A lower bound from overlapping impurity models for a 12-site piece of the triangular lattice in the Hubbard model

The sites, with one orbital each, lie on a triangular grid:

     1   2
   3       4   5   6
 7   8   9      10
  11  12

The 17 nearest-neighbour bonds are 1–2, 4–5–6, 7–8–9, 11–12, 1–3, 2–4, 3–7, 3–8, 4–9, 5–10, 6–10, 7–11, 8–11, 8–12 and 9–12. The Hamiltonian is H = −t Σ hᵢⱼ + U Σ nᵢ↑nᵢ↓, where hᵢⱼ = Σσ (c†ᵢσ cⱼσ + h.c.) hops along a bond. Here t = 1 and U = 2, so energies are in units of t.

We bound E₀, the lowest energy of this finite lattice model with 11 electrons, by writing H as small impurity models plus free electrons.

Bounds are rounded outwards (lower ones down, upper ones up). Gaps and their percentages come from the printed numbers.

The one-electron levels are −3.302, −2.266, −1.518, −1.374, −0.106, −0.090, 0.867, 1, 1.328, 1.542, 1.666 and 2.254, so 11 free electrons leave an open shell, with one in the orbital at −0.090. The best determinant found gives −12.229 and a Lanczos vector of spin 1/2 over 731,808 determinants gives E₀ ≤ −12.838. The difference, 0.609, serves as the correlation energy.

Let P be the spin-summed density matrix of free electrons at a temperature τ. For τ = 0.3, the best of seven tried for single sites, the chemical potential is 0.12 and the occupations, each rounded from its full value, are over 1.99 (×2), 1.99 (×2), 1.36, 1.34, 0.15, 0.10, 0.04, 0.02, 0.01 and under 0.01. In P, site i is tied to just one other orbital, its bath fᵢ ∝ Σ Pᵢⱼcⱼ over j ≠ i. Since 2n↑n↓ = (n − 1)² + (n − 1), we take from H, for each site, the two-orbital piece (nᵢ − 1)² − vΣσ(c†ᵢσfᵢσ + h.c.) + a(nᵢ − 1) + b(Σσ f†ᵢσfᵢσ − 1), with fᵢ normalized. What remains has no interaction, and the lowest energies of all the parts add up to a lower bound, although the fᵢ overlap. A piece's lowest energy is taken over all electron numbers. Below, fᵢ is row i of 100P, rounded and without its smallest entries, for the first of the equivalent sites; v, a and b are tuned; and the slack is the piece's mean in the symmetry-averaged trial state less its bound.

sites | fᵢ ∝ | v | a | b | energy ≥ | slack
1 | 65c₂ + 55c₃ − 12c₁₁ − 11c₅ − 11c₉ − 8c₇ − 5c₄ + 4c₆ + 4c₁₀ | 0.41 | 0.18 | 0.25 | −0.4613 | 0.086
2 | 65c₁ + 54c₄ − 15c₈ + 12c₁₁ − 9c₆ − 9c₁₀ − 6c₇ + 4c₅ − 3c₉ | 0.31 | 0.11 | 0 | −0.2983 | 0.117
3 | 55c₁ + 50c₇ + 41c₈ − 21c₁₂ − 17c₁₁ − 11c₄ + 3c₆ + 3c₁₀ | 0.37 | 0.24 | 0.2 | −0.3934 | 0.108
4 | 54c₂ + 49c₉ + 46c₅ − 11c₃ − 10c₆ − 10c₁₀ − 9c₁₁ − 8c₁₂ − 5c₁ + 3c₇ | 0.4 | 0.26 | 0.3 | −0.4437 | 0.129
5 | 54c₆ + 54c₁₀ + 46c₄ − 11c₁ − 11c₁₂ + 8c₇ + 4c₂ + 4c₉ − 3c₈ | 0.56 | −0.04 | −0.6 | −0.7814 | 0.062
6, 10 | 68c₁₀ + 54c₅ − 10c₄ − 9c₂ − 8c₉ + 5c₁₂ + 4c₁ + 3c₃ − 3c₇ | 0.49 | 0.41 | −0.21 | −0.6681 | 0.047
7 | 50c₃ + 47c₁₁ + 42c₈ − 23c₉ − 20c₁₂ − 8c₁ + 8c₅ − 6c₂ + 3c₄ − 3c₆ − 3c₁₀ | 0.35 | 0.36 | 0.21 | −0.3638 | 0.111
8 | 42c₇ + 42c₉ + 42c₁₂ + 41c₃ + 34c₁₁ − 15c₂ − 3c₅ | 0.58 | 0.36 | −0.25 | −0.8283 | 0.083
9 | 51c₁₂ + 49c₄ + 42c₈ − 23c₇ − 17c₁₁ − 11c₁ − 8c₆ − 8c₁₀ + 4c₅ − 3c₂ | 0.36 | 0.19 | 0.14 | −0.3770 | 0.116
11 | 47c₇ + 45c₁₂ + 34c₈ − 17c₃ − 17c₉ − 12c₁ + 12c₂ − 9c₄ | 0.34 | 0.29 | 0.24 | −0.3492 | 0.120
12 | 51c₉ + 45c₁₁ + 42c₈ − 21c₃ − 20c₇ − 11c₅ − 8c₄ + 5c₆ + 5c₁₀ | 0.39 | 0.34 | 0.19 | −0.4302 | 0.103

The 12 pieces add up to at least −6.0628. H's one-body matrix less theirs has eigenvalues e = −2.570, −1.272, −1.068, −0.316, −0.041, −0.039, −0.037 (twice), 0.139, 0.291, 0.539 and 1.040, and the remainder is Σ e(n − 1) over those orbitals, plus (U/2)(11 − 12) = −1. With 11 electrons Σ e(n − 1) is at least −7.202, so E₀ ≥ −1 − 7.202 − 6.0628 = −14.2648. The 12 pieces' slacks add up to 1.129, which is 79% of the 1.4268 between this and the upper bound.

With P unrounded, τ sets how far the baths reach. A piece can also be a bond with its baths (orthogonalized to it and each other), any one-body terms and tuned shares of U. Each bound is found and verified in about 0.2 s for sites and 1.7 s for bonds, and gaps are shares of the correlation energy.

τ | neighbours' share of Σ Pᵢⱼ², i ≠ j | E₀ ≥ from 12 sites | gap | E₀ ≥ from 17 bonds | gap
0.1 | 89% | −14.279 | 237% | −13.471 | 104%
0.2 | 89% | −14.257 | 233% | −13.474 | 104%
0.3 | 92% | −14.241 | 230% | −13.492 | 107%
0.5 | 95% | −14.322 | 244% | −13.542 | 116%
0.7 | 97% | −14.320 | 243% | −13.562 | 119%
1 | 99% | −14.320 | 243% | −13.562 | 119%
2 | 99.9% | −14.386 | 254% | −13.580 | 122%

Without baths, the bounds and gaps are −17.167 (711%) for sites, −16.168 (547%) for bonds, −14.785 (320%) for triples and −13.904 (175%) for connected sets of four. At best, −13.471 ≤ E₀ ≤ −12.838. At other U, the best of those temperatures give:

U | best determinant | E₀ ≤ | τ | E₀ ≥ from sites | gap | τ | E₀ ≥ from bonds | gap
0.5 | −15.9573 | −15.9953 | 0.1 | −16.2715 | 727% | 0.1 | −16.1314 | 358%
1 | −14.702 | −14.854 | 0.1 | −15.451 | 393% | 0.1 | −15.143 | 190%
4 | −8.496 | −9.902 | 0.7 | −12.365 | 175% | 1 | −11.000 | 78%
8 | −5.478 | −7.065 | 1 | −10.492 | 216% | 2 | −8.592 | 96%